Free energy of a spin-1/2 Heisenberg cluster on a prism over a 6-gon

Quantum spins a, b, c, d, e, f, g, h, i, j, k, l of size 1/2 have H = ΣJ S·S′ = a·b + a·f + b·c + c·d + d·e + e·f + g·h + g·l + h·i + i·j + j·k + k·l − 2 (a·g + b·h + c·i + d·j + e·k + f·l). With ħ and Boltzmann's constant 1, bound F = −T ln Z at T = 2.

Bounds are rounded outwards (lower ones down, upper ones up), and the gaps between them come from the printed numbers.

There are 2¹² = 4096 states. With X = S(S + 1) = 3/4, the means mₙ of Hⁿ over them are m₁ = 0, m₂ = ΣJ²XX′/3 = (12×(3/4)² + 6×4×(3/4)²)/3 = 27/4 and, with no triangles, m₃ = −ΣJ³XX′/6 = −(12×(3/4)² − 6×8×(3/4)²)/6 = 27/8. Exact integer traces give the next ones as 4185/32, 6525/32, 525393/128, 3144141/256.

Adding angular momenta, b·(a + c) ≥ −1, f·(a + e) ≥ −1, −2 a·g ≥ −1/2, −2 b·h ≥ −1/2, d·(c + e) ≥ −1, −2 c·i ≥ −1/2, −2 d·j ≥ −1/2, −2 e·k ≥ −1/2, −2 f·l ≥ −1/2, h·(g + i) ≥ −1, l·(g + k) ≥ −1 and j·(i + k) ≥ −1, so H ≥ −9. Likewise b·(a + c) ≤ 1/2, f·(a + e) ≤ 1/2, −2 a·g ≤ 3/2, −2 b·h ≤ 3/2, d·(c + e) ≤ 1/2, −2 c·i ≤ 3/2, −2 d·j ≤ 3/2, −2 e·k ≤ 3/2, −2 f·l ≤ 3/2, h·(g + i) ≤ 1/2, l·(g + k) ≤ 1/2 and j·(i + k) ≤ 1/2, so H ≤ 12.

Z/4096 is the mean over the spectrum of φ(x) = exp(−(1/2)x), whose derivatives alternate in sign. A Gauss, Radau or Lobatto rule replaces the spectrum by a few weighted nodes with the same first K moments. It fixes none, one or both of those two ends as nodes, and the others are the roots of an orthogonal polynomial. By Hermite's remainder it overestimates Z if it has a node at −9, and otherwise underestimates it.
K = 2: Radau gives (1/13) φ(−9) + (12/13) φ(3/4) ≈ 6.924 + 0.634, so F ≥ −20.681.
   Radau gives (64/67) φ(−9/16) + (3/67) φ(12) ≈ 1.2655 + 0.0001, so F ≤ −17.106.
K = 3: Lobatto gives (1/22) φ(−9) + (729/781) φ(1/6) + (3/142) φ(12) ≈ 4.092 + 0.859 + 5×10⁻⁵, so F ≥ −19.835.
   Gauss, from the roots of 4x² − 2x − 27, gives 0.5479 φ((1 − √109)/4) + 0.4521 φ((1 + √109)/4) ≈ 1.7831 + 0.1082, so F ≤ −17.910.
K = 4: Radau, from the roots of 280x² − 536x − 1593, gives (33/2879) φ(−9) + 0.658272 φ(−1.61296) + 0.3303 φ(3.527) ≈ 1.0318 + 1.4745 + 0.0566, so F ≥ −18.518.
   Radau, from the roots of 1400x² + 884x − 8559, gives 0.44529 φ(−2.8084) + 0.5503 φ(2.177) + 0.004375 φ(12) ≈ 1.8133 + 0.1853 + 1×10⁻⁵, so F ≤ −18.020.
K = 5: Lobatto, from the roots of 258360x² − 192660x − 1520203, gives 0.007012 φ(−9) + 0.56329 φ(−2.0813) + 0.4274 φ(2.827) + 0.002262 φ(12) ≈ 0.631 + 1.595 + 0.104 + 6×10⁻⁶, so F ≥ −18.328.
   Gauss, from the roots of x³ − 1.386x² − 18.68x + 5.977, gives 0.22634 φ(−3.858) + 0.63712 φ(0.3143) + 0.13654 φ(4.929) ≈ 1.558 + 0.544 + 0.012, so F ≤ −18.132.
K = 6: Radau, from the roots of x³ − 3.3626x² − 14.898x + 17.225, gives 0.002467 φ(−9) + 0.3327 φ(−3.137) + 0.5755 φ(0.9981) + 0.08931 φ(5.501) ≈ 0.222 + 1.597 + 0.349 + 0.006, so F ≥ −18.189.
   Radau, from the roots of x³ + 0.29215x² − 17.623x − 4.2793, gives 0.1696 φ(−4.224) + 0.6238 φ(−0.2427) + 0.2059 φ(4.175) + 0.0006869 φ(12) ≈ 1.402 + 0.704 + 0.026 + 2×10⁻⁶, so F ≤ −18.149.

Twenty traces took 34 s. Gaps are relative to −T ln 4096 − F, which is 1.53 at the last row's midpoint, and K = 11 is skipped.
K | F ≥ | F ≤ | gap
6 | −18.189 | −18.149 | 2.6%
7 | −18.173 | −18.160 | 0.85%
8 | −18.1641 | −18.1617 | 0.16%
9 | −18.16306 | −18.16249 | 0.037%
10 | −18.162685 | −18.162587 | 0.0064%
12 | −18.1626305 | −18.1626272 | 0.00022%
13 | −18.16262906 | −18.16262848 | 3.8×10⁻⁵%
For the lower bound at K = 6, the bond-by-bond floor −12 gives −18.219, and the floor −7.70 from a certified diagonalization gives −18.180.

The susceptibility has χT = tr M²e^(−H/T)/Z, with M = ΣSᶻ. The same rules bound that trace, on the spectrum weighted by M², and it is divided by the opposite bound on Z. The mean of M² over all states is ΣX/3 = 3, that of M²H is (2/9)ΣJXX′ = 0, and higher powers of H give 63/4, 45/8, 7617/32, 2115/8. With K = 12:
T | F ≥ | F ≤ | χT ≥ | χT ≤
8 | −66.955 | −66.954 | 2.966 | 2.967
4 | −34.077 | −34.076 | 2.874 | 2.875
2 | −18.163 | −18.162 | 2.575 | 2.576
1 | −11.037 | −11.033 | 1.853 | 1.862
1/2 | −8.68 | −8.38 | 0.52 | 1.57